¹³⁶Xe in the g7/2–d5/2–d3/2–h11/2–s1/2 shell model with pairing and quadrupole forces

¹³⁶Xe is modelled as four protons outside an inert ¹³²Sn core, in the finite basis of the orbits 0g7/2, 1d5/2, 1d3/2, 0h11/2 and 2s1/2 at ε = 0, 1, 2.4, 2.8 and 3 MeV. They interact only through pairing of time-reversed states, with G = 0.15 MeV (so that a J = 0 pair in one orbit gains (j + ½)G), and the force −0.03 MeV·(r₁r₂/b²)² P₂(cos θ₁₂) between distinct nucleons, for oscillator orbitals of length b. Bound the ground-state energy E, the lowest of 2,894 levels.

Bounds are rounded outwards (lower ones down, upper ones up). Gaps come from the printed numbers, and each set of other percentages is rounded to sum to 100%, counting any unlisted rest.

Some diagonal elements of the interaction V, in MeV:
g7/2–g7/2, J = 0, 2, 4, 6: −0.82, −0.10, 0.07, 0.07
g7/2–d5/2, J = 1…6: −0.18, −0.09, 0.03, 0.09, 0.10, −0.08
g7/2–d3/2, J = 2…5: −0.13, 0.06, 0.05, 0.08
d5/2–d5/2, J = 0, 2, 4: −0.66, −0.02, 0.10
d5/2–d3/2, J = 1…4: −0.13, −0.01, 0.15, −0.03
d3/2–d3/2, J = 0, 2: −0.48, 0.11
Between J = 0 pairs in g7/2, d5/2, d3/2, h11/2, s1/2, V ≈ [−0.82, −0.54, −0.62, −0.73, −0.30; −0.54, −0.66, −0.43, −0.64, −0.55; −0.62, −0.43, −0.48, −0.52, −0.45; −0.73, −0.64, −0.52, −1.21, −0.37; −0.30, −0.55, −0.45, −0.37, −0.15].

Average over all determinants of (g7/2)⁴. Pair counts times means of the unrounded V are 6·0.009 for g7/2–g7/2. With Σε = 0, this centroid gives E ≤ 0.06.

H is the sum over 6 pairs of V + (ε₁ + ε₂)/3, whose lowest eigenvalues are at least −1.930 (J = 0⁺), −0.129 (J = 2⁺), 0.026 (J = 4⁺) and 0.057 (J = 6⁺). So E ≥ 6·(−1.930) ≥ −11.58. By Yang's bound one pair state holds at most 4·30/(2·32) = 15/8 pairs, so filling the multiplets gives E ≥ (15/8)·(−1.930) + (33/8)·(−0.129) ≥ −4.16.

Minimizing ⟨H⟩ over two-body density matrices that obey necessary conditions gives a lower bound. Coupled to good angular momentum, the matrix has 160 entries. D, Q and G require ⟨O†O⟩ ≥ 0 for O = aa, a†a† and a†a, and T1 and T2 require ⟨O†O + OO†⟩ ≥ 0 for a†a†a† and a†a†a, in blocks labelled by the rank and parity of O. Where a row's optimum clearly violates a block not yet imposed, one is named.
conditions | blocks, largest size | E ≥ | gap | violated eigenvalue | time
D | 17, 9 | −11.575 | 493% | G(1⁺): −0.50 | 50 ms
DQ | 34, 9 | −11.575 | 493% | G(1⁺): −0.50 | 0.1 s
DG | 37, 14 | −2.008 | 5.5% | T2(3/2⁺): −0.021 | 0.2 s
DQG | 54, 14 | −2.008 | 5.5% | T2(3/2⁺): −0.021 | 0.2 s
+T1 | 81, 37 | −2.008 | 5.5% | T2(3/2⁺): −0.021 | 1 s
+T2 | 112, 118 | −1.932 | 1.6% | – | 18 s
From above, Hartree–Fock (0.2 s) gives −0.341, seniority 0 (14 states, 20 ms) gives −1.845 and diagonalization in the better parity sector (1,504 states, 60 ms) gives −1.901. So −1.932 ≤ E ≤ −1.901 MeV, with the lower bound from the +T2 row, whose own certificate isn't printed. Gaps to that upper bound are shares of 1.961 MeV, the trial state's gain below the centroid.

In the trial state, the DQG certificate's squares make up its gap of 0.107 MeV (D 64%, G 36%). Of its 20 G blocks, these matter most. Listed, from unrounded values, are the lowest eigenvalue at the DQ optimum, the MeV lost if the block is dropped, its squares' value in the trial state, and the main transitions in its leading square.
block | eigenvalue | loss | value | transitions
(3⁺) | −0.50 | 0.15 | 0.01 | 93% h11/2→h11/2
(5⁺) | −0.50 | 0.10 | 0.01 | 73% d3/2→g7/2, 20% g7/2→g7/2, 4% g7/2→d3/2
(1⁺) | −0.50 | 0.060 | 0.003 | 93% h11/2→h11/2, 4% g7/2→g7/2
(2⁺) | −0.36 | 0.018 | 0.01 | 43% d5/2→g7/2, 26% d3/2→g7/2, 12% s1/2→d3/2
(4⁺) | −0.36 | 0.0079 | 0.003 | 43% s1/2→g7/2, 23% d3/2→d5/2, 12% d5/2→g7/2

The orbits' occupations (uncertified), and the number of pairs in the fullest J = 0 state, with I the total spin:
optimum | g7/2 | d5/2 | d3/2 | h11/2 | s1/2 | pairs | ⟨I²⟩
DQ | 2.00 | 0.82 | 0.37 | 0.65 | 0.16 | 6.00 | −126.7
DQG | 3.24 | 0.47 | 0.12 | 0.14 | 0.04 | 1.62 | 0.007
+T1 | 3.24 | 0.47 | 0.12 | 0.14 | 0.04 | 1.62 | 0.007
+T2 | 3.30 | 0.44 | 0.10 | 0.13 | 0.03 | 1.61 | 0.04
Hartree–Fock | 3.96 | 0.02 | 0.02 | 0 | <0.001 | 0.49 | 12.1
seniority 0 | 3.37 | 0.39 | 0.09 | 0.13 | 0.03 | 1.64 | 0
diagonalization | 3.34 | 0.41 | 0.10 | 0.13 | 0.03 | 1.62 | 0

With ⟨H⟩ ≤ −1.9 added, the last rung proves that the lowest state has, on average, 3.04 to 3.53 nucleons in g7/2, 0.25 to 0.66 in d5/2, 0.04 to 0.19 in d3/2, 0.06 to 0.22 in h11/2 and 0.00 to 0.08 in s1/2. So g7/2 holds at least 0.47 fewer than the 4 of simple filling.